Effective mass along ∇x from the ground state's density, in a face-centred orthorhombic lattice with space group Fdd2

In the infinite continuum, H = −∇² + (∇²√ρ)/√ρ has ground state √ρ, where

ρ = 1 − 0.2 C₁ − 0.6 C₂
C₁ = cos(x + y) cos z + cos(x − y) sin z
C₂ = cos 2y cos 2z

The coordinates are the phases of the reciprocal basis vectors, in which ∇² = ∂x² + 0.75∂y² + 1.25∂z². For small k along ∇x the lowest band is φ|k|². Bound φ = m/m*, which is also a mean-field condensate's superfluid fraction at this density.

Bounds are rounded outwards (lower ones down, upper ones up). Percentages come from the printed numbers.

For periodic u, the state √ρ exp(iκ(x + u)) has energy κ²J, where J = ⟨ρ|∇(x + u)|²⟩ is a mean over the cell. The best u is exact to order κ², so φ = min J. Subdividing the cell proves 0.19 ≤ ρ ≤ 1.81, so φ ≥ 0.19. By Cauchy–Schwarz, any conserved current also gives a lower bound. A uniform one gives φ ≥ 1/⟨1/ρ⟩ ≥ 0.86, and straight streamlines (Leggett) the mean of each line's harmonic mean, φ ≥ 0.97. At fixed x, ρ averages to 1, so no u(x) improves on φ ≤ 1.

Any u has a residual r = ∇·ρ∇(x + u), and correcting it would lower J by exactly ⟨r (−∇·ρ∇)⁻¹ r⟩. Replacing ρ there by its extremes puts the minimum between J − R/0.19 and J − R/1.81, where R = ⟨r (−∇²)⁻¹ r⟩. These eight waves are needed, with −∇²f = tf:

wave | t | mean square
f₁ = sin(x + y) cos z + sin(x − y) sin z | 3 | 1/2
f₂ = sin(x + y) sin z − sin(x − y) cos z | 3 | 1/2
f₃ = sin 2x cos 2y | 7 | 1/4
f₄ = sin 2x sin 2z | 9 | 1/4
f₅ = sin(x + 3y) cos z − sin(x − 3y) sin z | 9 | 1/2
f₆ = cos 2x sin 2y cos 2z | 12 | 1/8
f₇ = sin(x + y) sin 3z + sin(x − y) cos 3z | 13 | 1/2
f₈ = sin(x + 3y) cos 3z + sin(x − 3y) sin 3z | 19 | 1/2

∇x·∇C₁ = −f₁ and ∇x·∇C₂ = 0. So u = 0 has r = 0.2 f₁ and R = 0.2²×(1/2)/3 ≈ 0.006667, giving 0.9649 ≤ φ ≤ 0.9964, which gains nothing from below. Next vary u in f₁.

−∇·(C₁∇f₁) = (7/4) f₃ + (9/4) f₄ + 3 f₆
−∇·(C₂∇f₁) = (1/4) f₂ + (1/2) f₅ + f₇ + (7/4) f₈

With coefficient c₁, J = 1 − 0.2 c₁ + 1.5 c₁². Near its minimum, u = 0.067 f₁ has J ≈ 0.99333 and
r = −0.001 f₁ + 0.01005 f₂ + 0.02345 f₃ + 0.03015 f₄ + 0.0201 f₅ + 0.0402 f₆ + 0.0402 f₇ + 0.07035 f₈.
Then R ≈ 0.000294 (its largest parts being 44% from f₈, 21% from f₇ and 8.6% from f₄), so 0.9917 ≤ φ ≤ 0.9932. The best u has the symmetry of ∇x·∇ρ, and all such waves up to a cutoff give:

symmetrized waves in u | J ≤ | φ ≥ | φ ≤ | width/(1 − φ) | time
3 with t ≤ 3 | 0.9934 | 0.9918 | 0.9932 | 20% | 10 ms
8 with t ≤ 9 | 0.9933 | 0.9921 | 0.9932 | 16% | 0.8 ms
20 with t ≤ 17 | 0.99317 | 0.99241 | 0.99309 | 9.7% | 0.8 ms
46 with t ≤ 31 | 0.993013 | 0.992929 | 0.993004 | 1.1% | 4 ms
104 with t ≤ 52 | 0.9929944 | 0.9929844 | 0.9929933 | 0.13% | 4 ms
230 with t ≤ 89 | 0.9929922 | 0.9929904 | 0.9929920 | 0.023% | 11 ms
468 with t ≤ 145 | 0.99299172 | 0.99299154 | 0.99299170 | 0.0023% | 20 ms

So 1.00705776 ≤ m*/m ≤ 1.00705793. Second order in ρ − 1 gives 1 − 0.006667, which is provably too high, by about 4.9% of 1 − φ. Along ∇y, φ lies in [0.95839, 0.95841], so that direction is heavier. Along ∇z, φ lies in [0.92940, 0.92943], so that direction is heavier.

Changing the modulation gives:

ρ | second order | certified φ
1 − 0.1 C₁ − 0.3 C₂ | 0.99833 | [0.99831, 0.99832]
1 − 0.6 C₂ | 1 | 1
1 − 0.2 C₁ | 0.99333 | [0.99327, 0.99328]